Electron capture from N⁶⁺ (n = 3) into Al¹²⁺ (n = 5)

An electron in ℝ³ has H = −½Δ − 13/r_A − 7/r_B in atomic units, with A and B fixed R apart. In ξ = (r_A+r_B)/R and η = (r_B−r_A)/R, the level 7iσ of AlN¹⁹⁺ has axial angular momentum m = 0, no node in ξ and 6 nodes in η, and 8kσ has one more in η (the names are those of the united atom). How close do their energies E come for 7 ≤ R ≤ 11?

Bounds are rounded outwards (lower ones down, upper ones up). Percentages and the tables' bounds on the gap come from the printed numbers.

A's n = 5 parabolic state with n₁ = 0, n₂ = 4 has E ≈ −169/50 − 7/R − 210/(13R²) − 6300/(169R³), and B's n = 3 state with n₂ = 2 has E ≈ −49/18 − 13/R − 117/(7R²) − 936/(49R³). To order 1/R these uncertified curves meet at 6/(148/225) = 9.12, and with all their terms at 8.87. Their combinations have 4 + 2 = 6 or 7 nodes in η.

With E = −2p²/R², 2r_Ar_B(H−E) is the sum of X = −∂(ξ²−1)∂ + p²(ξ²−1) − 20Rξ on ξ > 1 and Y = −∂(1−η²)∂ + p²(1−η²) − 6Rη on |η| < 1. Both levels use X's lowest eigenvalue α, with Y's seventh or eighth β. Those never coincide, so 7iσ and 8kσ can't cross. As α + β grows with p and vanishes at a level, the level is above a trial energy exactly when α + β > 0 there. On Laguerre and Legendre series, X and Y are diagonal plus a sum of squares. Dropping the squares beyond a cut gives exact floors under α and β, and zeroing the coefficients beyond it gives ceilings.
At R = 8.95 and p = 13.35, 7iσ has α ≤ −158.7 and β ≤ 158.5, so α + β ≤ −0.2, and 8kσ has α ≥ −158.8 and β ≥ 159.2, so α + β ≥ 0.4. In Y, 178.2(1−η²) − 53.70η crests at η = −0.15 with the value 182.2, 23.7 above 7iσ's β ≈ 158.5, so the electron has to tunnel from B to A.

At 8.95, cuts at N Laguerre and L Legendre terms give:
N | L | 7iσ | 8kσ | apart by at least | time
2 | 11 | [−11.3, −4.3] | [−9.5, −3.8] | overlap | 20 ms
2 | 13 | [−6.60, −4.43] | [−5.17, −4.17] | overlap | 20 ms
2 | 15 | [−4.71, −4.43] | [−4.47, −4.36] | overlap | 20 ms
2 | 17 | [−4.522, −4.452] | [−4.463, −4.423] | overlap | 20 ms
3 | 19 | [−4.4612, −4.4585] | [−4.4282, −4.4271] | 0.0303 | 20 ms
3 | 21 | [−4.4592, −4.4589] | [−4.4275, −4.4272] | 0.0314 | 20 ms

From 7 to 11 the two trade places. The last column has each one's probability (uncertified) of being on B's side of the crest in Y's potential.
R | 7iσ | 8kσ | gap ≤ | on B
7 | [−5.12, −5.11] | [−4.83, −4.82] | 0.30 | 0.68, 0.33
8 | [−4.72, −4.71] | [−4.62, −4.61] | 0.11 | 0.71, 0.29
8.5 | [−4.566, −4.565] | [−4.515, −4.514] | 0.052 | 0.61, 0.39
8.95 | [−4.45896, −4.45895] | [−4.42730, −4.42729] | 0.0317 | 0.24, 0.76
9.5 | [−4.367, −4.366] | [−4.316, −4.315] | 0.052 | 0.02, 0.98
10 | [−4.300, −4.299] | [−4.223, −4.222] | 0.078 | <0.01, >0.99
11 | [−4.20, −4.19] | [−4.07, −4.06] | 0.14 | <0.01, >0.99

A table says nothing between its rows, but the product RE falls as R grows, by the virial theorem. So on a stretch [x, y] the gap is at least (y × 8kσ's floor at y − x × 7iσ's ceiling at x)/y. For instance,
on [10.71, 11], (10.71×4.21 − 11×4.07)/11 ≥ 0.0290;
on [10.46, 10.71], (10.46×4.245 − 10.71×4.108)/10.71 ≥ 0.0379;
on [10.25, 10.46], (10.25×4.269 − 10.46×4.146)/10.46 ≥ 0.0372;
on [8.981, 9.012], (8.981×4.452 − 9.012×4.415)/9.012 ≥ 0.0216;
on [8.95, 8.981], (8.95×4.458 − 8.981×4.422)/8.981 ≥ 0.0206;
on [8.919, 8.95], (8.919×4.465 − 8.95×4.428)/8.95 ≥ 0.0215;
on [8.887, 8.919], (8.887×4.471 − 8.919×4.434)/8.919 ≥ 0.0209;
on [7.33, 7.71], (7.33×4.96 − 7.71×4.68)/7.71 ≥ 0.0355;
on [7, 7.33], (7×5.11 − 7.33×4.76)/7.33 ≥ 0.119.
38 stretches prove a gap of at least 0.0200, 79 stretches (1.8 s) prove 0.0290, and 185 stretches (4.5 s) prove 0.0312. So the least gap is in [0.0312, 0.0317], which fixes it to 1.6%; its top end is 1.2% of N⁶⁺'s n = 3 binding energy.

The slopes of the two series differ by 6/R² + 1.12/R³ − 54.5/R⁴ = 0.0680 at R = 8.95. With that, Landau–Zener theory (no bound) gives even odds of capture in one passage at the radial speed π(0.0317)²/(2 ln 2 × 0.0680) = 0.033.